An electron outside a charged metal sphere

The sphere has radius a = 15 and charge 2, and the electron has ℓ = 0. At height z, with the centrifugal term included, v = 0.25/z − 0.25/(z + 30) − 7.5/(z + 15)² + 2/(z + 15). In atomic units H = −½ d²/dz² + V on the continuum z > 0, with a hard wall at 0 and V = −v. Enclose E, the second level.

Bounds are rounded outwards (lower ones down, upper ones up). Gaps come from the printed numbers.

Near 0, v ≈ 0.25/z + 11/120, and far out v ≈ 2/(z + 15) + 1687.5/(z + 15)⁴.

Some values, each from the unrounded v:
z | z·v | V
0.4 | 0.286 | −0.715
1 | 0.338 | −0.338
4 | 0.559 | −0.140
7 | 0.731 | −0.104
10 | 0.868 | −0.0868
20 | 1.17 | −0.0585
40 | 1.46 | −0.0366
70 | 1.65 | −0.0236

Temple's E ≥ ⟨H⟩ − variance/(ρ − ⟨H⟩) needs a floor ρ under all but two levels. Counting nodes in a staircase below V gives ρ = −0.0417.

Lehmann's and Ritz's bounds from z (1 + (α − 0.25)z)exp(−αz), with a geometric sequence of α chosen afresh in each row. The moments (uncertified) are Ritz's, and the variance is that of the mixture with the highest Temple bound. Gaps are relative to the binding at the best upper bound.
functions | first α | ratio | ⟨z⟩ | ⟨v⟩ | variance | lower | upper | gap/binding | seconds, given the α
2 | 0.2 | 1.2 | 17.4 | 0.0725 | 2.4e-5 | −0.0594 | −0.0578 | 0.027 | 0.02
3 | 0.24 | 1.2 | 14.3 | 0.0835 | 3.9e-7 | −0.059237 | −0.059219 | 3.0e-4 | 0.02
4 | 0.2 | 1.2 | 14.1 | 0.0838 | 2.4e-7 | −0.0592365 | −0.0592336 | 4.9e-5 | 0.03
6 | 0.2 | 1.2 | 14.1 | 0.0839 | 1.0e-8 | −0.05923448 | −0.05923410 | 6.4e-6 | 0.03
9 | 0.2 | 1.2 | 14.1 | 0.0839 | 1.6e-10 | −0.0592342077 | −0.0592342012 | 1.1e-7 | 0.04

So −0.0592342077 ≤ E ≤ −0.0592342012. Half of the variance comes from z < 16 with two functions, and from z < 32 with 9. The state is bound by about 1610 meV, 0.75 nm above the wall on average.

Varying a:
a | lower | upper
5.25 | −0.106344 | −0.106343
10.5 | −0.072762 | −0.072761
15 | −0.059235 | −0.059234
21 | −0.048577 | −0.048576
42 | −0.032145 | −0.032144